Projector identities for a valence-bond solid on a graph of five sites and five bonds

H is a sum over bonds i–j of polynomials in x = Sᵢ·Sⱼ (ħ = 1). Enclose its lowest eigenvalue E₀ for
  (a) spins 1, 1, 1, 2, 1, with x² + 4x on 1–2, 1–3; x² + 4x on 2–4, 3–4; x on 4–5
  (b) spins 1, 1, 1, 5/2, 3/2, with x² + 2x on 1–2, 1–3; 2x² + 9x on 2–4, 3–4; 4x on 4–5
  (c) spins 1, 1, 1, 2, 1, with x² + 5x on 1–2, 1–3; x² + 3x on 2–4, 3–4; x on 4–5
  (d) spins 1, 1, 1, 2, 1, with x² + 3x on 1–2, 1–3; x² + 3x on 2–4, 3–4; x on 4–5

Bounds are rounded outwards (lower ones down, upper ones up). Percentages come from the rounded numbers as printed.

(a) On a bond of total spin S, x = [S(S+1) − sᵢ(sᵢ+1) − sⱼ(sⱼ+1)]/2, which gives each term's whole spectrum:
bonds | S | x | term
1–2, 1–3 | 0, 1, 2 | −2, −1, 1 | −4, −3, 5
2–4, 3–4 | 1, 2, 3 | −3, −1, 2 | −3, −3, 12
4–5 | 1, 2, 3 | −3, −1, 2 | −3, −1, 2
The least values give E₀ ≥ 2·(−4) + 2·(−3) − 3 = −17.

Following Affleck, Kennedy, Lieb and Tasaki, split each spin s into 2s spins ½, put m singlets on each bond, and symmetrize each site. A bond then has S ≤ sᵢ + sⱼ − m. Expanding this state in coherent states shows that its ⟨x⟩ is (sᵢ + 1)(sⱼ + 1) times the mean of Ωᵢ·Ωⱼ for unit vectors with the weight Π(1 − Ωᵢ·Ωⱼ)ᵐ. On a bond in no loop, that mean is −m/(m + 2). On a loop of L single bonds it is (u + uᴸ⁻¹)/(1 + 3uᴸ), with u = −1/3. In the valence-bond state,
  1–2, 1–3: m = 1 and S ≤ 1, so (x + 2)(x + 1) = x² + 3x + 2 vanishes and the term is −2 + x, with ⟨x⟩ = 2·2·(−5/14) = −10/7
  2–4, 3–4: m = 1 and S ≤ 2, so (x + 3)(x + 1) = x² + 4x + 3 vanishes and the term is −3
  4–5: m = 2 and S ≤ 1, so x = −3 and the term is −3
This gives ⟨H⟩ = 2·(−24/7) + 2·(−3) − 3 = −111/7 ≤ −15.8571.

Hence −17 ≤ E₀ ≤ −15.8571, a gap of 19% of the combined range of the leftover multiples of x (6). Numerically (uncertified) E₀ ≈ −15.8755, so the lower bound has 98% of the slack.

(b) The spectra are
bonds | S | x | term
1–2, 1–3 | 0, 1, 2 | −2, −1, 1 | 0, −1, 3
2–4, 3–4 | 3/2, 5/2, 7/2 | −7/2, −1, 5/2 | −7, −7, 35
4–5 | 1, 2, 3, 4 | −21/4, −13/4, −1/4, 15/4 | −21, −13, −1, 15
The least values give E₀ ≥ 2·(−1) + 2·(−7) − 21 = −37.

In the valence-bond state,
  1–2, 1–3: m = 1 and S ≤ 1, so (x + 2)(x + 1) = x² + 3x + 2 vanishes and the term is −2 − x, with ⟨x⟩ = 2·2·(−5/14) = −10/7
  2–4, 3–4: m = 1 and S ≤ 5/2, so (2x + 7)(x + 1) = 2x² + 9x + 7 vanishes and the term is −7
  4–5: m = 3 and S ≤ 1, so x = −21/4 and the term is −21
This gives ⟨H⟩ = 2·(−4/7) + 2·(−7) − 21 = −253/7 ≤ −36.1428.

Hence −37 ≤ E₀ ≤ −36.1428, a gap of 14% of the combined range of the leftover multiples of x (6). Numerically E₀ ≈ −36.1560, so the lower bound has 98% of the slack.

(c) The spectra are
bonds | S | x | term
1–2, 1–3 | 0, 1, 2 | −2, −1, 1 | −6, −4, 6
2–4, 3–4 | 1, 2, 3 | −3, −1, 2 | 0, −2, 10
4–5 | 1, 2, 3 | −3, −1, 2 | −3, −1, 2
The least values give E₀ ≥ 2·(−6) + 2·(−2) − 3 = −19.

In the valence-bond state,
  1–2, 1–3: m = 1 and S ≤ 1, so (x + 2)(x + 1) = x² + 3x + 2 vanishes and the term is −2 + 2x, with ⟨x⟩ = 2·2·(−5/14) = −10/7
  2–4, 3–4: m = 1 and S ≤ 2, so (x + 3)(x + 1) = x² + 4x + 3 vanishes and the term is −3 − x, with ⟨x⟩ = 2·3·(−5/14) = −15/7
  4–5: m = 2 and S ≤ 1, so x = −3 and the term is −3
This gives ⟨H⟩ = 2·(−34/7) + 2·(−6/7) − 3 = −101/7 ≤ −14.4285.

Hence −19 ≤ E₀ ≤ −14.4285, a gap of 21% of the combined range of the leftover multiples of x (22). Numerically E₀ ≈ −14.5594, so the lower bound has 97% of the slack.

(d) The spectra are
bonds | S | x | term
1–2, 1–3 | 0, 1, 2 | −2, −1, 1 | −2, −2, 4
2–4, 3–4 | 1, 2, 3 | −3, −1, 2 | 0, −2, 10
4–5 | 1, 2, 3 | −3, −1, 2 | −3, −1, 2
The least values give E₀ ≥ 2·(−2) + 2·(−2) − 3 = −11.

In the valence-bond state,
  1–2, 1–3: m = 1 and S ≤ 1, so (x + 2)(x + 1) = x² + 3x + 2 vanishes and the term is −2
  2–4, 3–4: m = 1 and S ≤ 2, so (x + 3)(x + 1) = x² + 4x + 3 vanishes and the term is −3 − x, with ⟨x⟩ = 2·3·(−5/14) = −15/7
  4–5: m = 2 and S ≤ 1, so x = −3 and the term is −3
This gives ⟨H⟩ = 2·(−2) + 2·(−6/7) − 3 = −61/7 ≤ −8.7142.

Hence −11 ≤ E₀ ≤ −8.7142, a gap of 23% of the combined range of the leftover multiples of x (10). Numerically E₀ ≈ −9.0904, so the lower bound has 84% of the slack.